A two-dimensional exciton with Rashba coupling in both bands

In effective atomic units, H = ½p² + ½(σ_xp_y − σ_yp_x) − 0.4(τ_xp_y − τ_yp_x) − 1/r describes the relative motion at zero total momentum, with Pauli matrices σ and τ for the two carriers and no exchange. Enclose E, the lowest level with J_z = L_z + (σ_z + τ_z)/2 = 2, in the 2D continuum.

Bounds are rounded outwards (lower ones down, upper ones up), and each ε up to which W ≥ 0 is proved is rounded down. Gaps and percentages come from the printed numbers.

Without the attraction, H₀ has the lowest band ½p² − √((0.9p_y)² + (0.9p_x)²). Its minimum is at |p| = 0.9, where the energy is E₀ = −0.9²/2 = −0.405.

Absorbing the coupling into a matrix gauge field costs at most (0.81 + 0.81)/2, so the diamagnetic inequality gives E ≥ −2 − 0.81 = −2.81. Giving 0.21p² to the attraction puts its lowest level in this sector, n = 3/2, at −(2/9)/0.42. Then the band of H₀ − 0.21p² starts at −0.9²/1.16 = −81/116. Together, E ≥ −1.2274. From above, the trial function r e^(−λr) with n, m, spin = 3/2, 1, ↑↑ has ⟨H⟩ = 0.5λ² − (2/3)λ, and λ = 0.67 gives E ≤ −0.2222.

To prove E ≥ ε, show that H − ε has no negative eigenvalue. For a share t of the kinetic energy, write H − ε = [t(p² + λ²)/2 − 1/r] + W. The bracket is diagonal in the Sturmians, which are Coulomb functions with the common exponent λ and ⟨1/r⟩ = 1. Its entries are tλn − 1, with n = radial nodes + |m| + ½, so only the first few are negative. If W ≥ 0, then W ≥ WP(PWP)⁻¹PW for any projector P (Aronszajn), and with P on a few Sturmians that leaves a finite matrix. For one function φ, with w = ⟨s, Wφ⟩ on each Sturmian s, the determinant changes sign, so that one negative eigenvalue is lifted, if ⟨φ, Wφ⟩ + Σw²/(tλn − 1) < 0. Sturmians left out of a table have w = 0.

Take t = 0.38, λ = 1.3 and ε = −0.98. Then the band of H₀ − 0.19p² starts at −0.9²/1.24 = −81/124. That is at least ε + tλ²/2 = −0.6589, so W ≥ 0. For the single Sturmian φ with n, m, spin = 3/2, 1, ↑↑,
  Wφ = [1.209/r + 0.135 + ½(σ_xp_y − σ_yp_x) − 0.4(τ_xp_y − τ_yp_x)]φ.
The table has each operator's element between s and φ at λ = 1. By scaling, w is their sum with the weights 0.135/1.3 ≈ 0.10385, 0.5 and −0.4, plus 1.209 for s = φ.
s (n, m, spin) | overlap | σ_xp_y − σ_yp_x | τ_xp_y − τ_yp_x | w | tλn − 1 | w²/(tλn − 1)
3/2, 1, ↑↑ | 3/2 | 0 | 0 | 1.365 | −0.259 | −7.194
5/2, 1, ↑↑ | −√3/2 | 0 | 0 | −0.08994 | 0.235 | 0.03442
5/2, 2, ↑↓ | 0 | 0 | √3 | −0.6928 | 0.235 | 2.042
5/2, 2, ↓↑ | 0 | √3 | 0 | 0.8660 | 0.235 | 3.191
The last column and ⟨φ, Wφ⟩ = 1.365 add up to −0.56 < 0. That lifts the bracket's only negative entry, so E ≥ −0.98.

A mixture φ = Σ c·s does better, at t = 0.33, λ = 1.3 and ε = −0.9. Then the band of H₀ − 0.165p² starts at −0.9²/1.34 = −81/134. That covers ε + tλ²/2 = −0.62115. With ⟨X⟩ for ⟨s, Xφ⟩ at λ = 1.3,
  w = ⟨s, Wφ⟩ = 0.871·n·c + 0.055⟨1⟩ + 0.5⟨σ_xp_y − σ_yp_x⟩ − 0.4⟨τ_xp_y − τ_yp_x⟩.
s (n, m, spin) | c | ⟨1⟩ | ⟨σ_xp_y − σ_yp_x⟩ | ⟨τ_xp_y − τ_yp_x⟩ | w | tλn − 1 | w²/(tλn − 1)
3/2, 1, ↑↑ | 15 | 17.308 | −8.6603 | 6.9282 | 13.448 | −0.3565 | −507.29
5/2, 1, ↑↑ | 0 | −9.9926 | 0 | 0 | −0.54959 | 0.0725 | 4.1662
5/2, 2, ↑↓ | 4 | 7.6923 | 0 | 25.981 | −1.2593 | 0.0725 | 21.874
5/2, 2, ↓↑ | −5 | −9.61538 | 25.9808 | 0 | 1.5741 | 0.0725 | 34.176
7/2, 1, ↑↑ | 0 | 0 | 3.5355 | −2.8284 | 2.8991 | 0.5015 | 16.759
7/2, 2, ↑↓ | 0 | −3.4401 | 0 | 0 | −0.18921 | 0.5015 | 0.0714
7/2, 2, ↓↑ | 0 | 4.3001 | 0 | 0 | 0.23651 | 0.5015 | 0.112
7/2, 3, ↓↓ | 0 | 0 | 10.954 | −13.693 | 10.954 | 0.5015 | 239.26
Here Σ cw = 188.8 and the last column sums to −190.9. Their total is negative, so E ≥ −0.9.

Now P takes all Sturmians with n ≤ N. The upper bound is Rayleigh–Ritz's in the same shells, with its own λ, and both are checked in interval arithmetic.
N | functions | λ | t | lower | upper | gap/binding | seconds, given λ
3/2 | 1 | 1.4 | 0.35 | −0.97 | −0.22 | 1.7 | 0.008
5/2 | 4 | 1.3 | 0.332 | −0.889 | −0.62 | 0.61 | 0.009
7/2 | 8 | 1.3 | 0.315 | −0.8580 | −0.831 | 0.061 | 0.009
11/2 | 16 | 1.3 | 0.31 | −0.84914 | −0.84777 | 0.0031 | 0.008
15/2 | 24 | 1.3 | 0.309 | −0.848688 | −0.848626 | 1.4e-4 | 0.01
21/2 | 36 | 1.3 | 0.309 | −0.84866702 | −0.84866651 | 1.1e-6 | 0.01
29/2 | 52 | 1.3 | 0.3 | −0.84866685546 | −0.84866685476 | 1.6e-9 | 0.01
The binding energy obeys 0.44366685476 ≤ E₀ − E ≤ 0.44366685546, and relative gaps use its lower end. The earlier lower bounds fall short of the best upper one by 442% (diamagnetic inequality), 85% (shared kinetic energy), 30% (one-function projection) and 12% (mixture).

Perturbation theory from −2/9 adds −0.82 (|m| = 2) at second order. Its total, −1.042, is below the best lower bound by 44% of the binding energy.

At N = 15/2 and λ = 1.3, a small t leaves more Sturmians with tλn < 1, and a large t makes W ≥ 0 fail sooner:
t | 1/(tλ) | W ≥ 0 is proved up to ε = | lower
0.03 | 25.6 | −0.4429 | none found
0.08 | 9.62 | −0.5079 | none found
0.2 | 3.85 | −0.6753 | −0.84880
0.309 | 2.49 | −0.8473 | −0.848688
0.61 | 1.26 | −1.5540 | −1.555

The best Ritz function's moments (uncertified), with the first trial's in brackets, are ⟨1/r⟩ ≈ 0.609 (0.447), ⟨r⟩ ≈ 2.07 (2.99), ⟨σ_xp_y − σ_yp_x⟩ ≈ −1.21 (0), ⟨τ_xp_y − τ_yp_x⟩ ≈ 1.20 (0), ⟨σ_z⟩ ≈ 0.195 (1.00) and ⟨σ·τ⟩ ≈ −0.833 (1.00). The weights of abs(m) = 1, 2 and 3 are 0.37875, 0.45840 and 0.16285.

Varying a factor on the coupling:
factor | E₀ | binding at least | at most
0.3 | −0.03645 | 0.25695 | 0.25696
0.7 | −0.1985 | 0.35984 | 0.35985
1 | −0.405 | 0.44366 | 0.44367
1.4 | −0.7938 | 0.55369 | 0.55371

The sector's lowest level of H + g(σ_xp_y − σ_yp_x) is concave in g, and its slope is the mean ⟨σ_xp_y − σ_yp_x⟩. So the chords between lower bounds at ±g and E ≤ −0.84866685476 enclose that mean.
g | lower at g | lower at −g | mean ≥ | ≤
0.1 | −0.97518323680 | −0.73231975175 | −1.27 | −1.16
0.01 | −0.86086684645 | −0.83656831152 | −1.220 | −1.209
0.002 | −0.85109874921 | −0.84623901950 | −1.2160 | −1.2139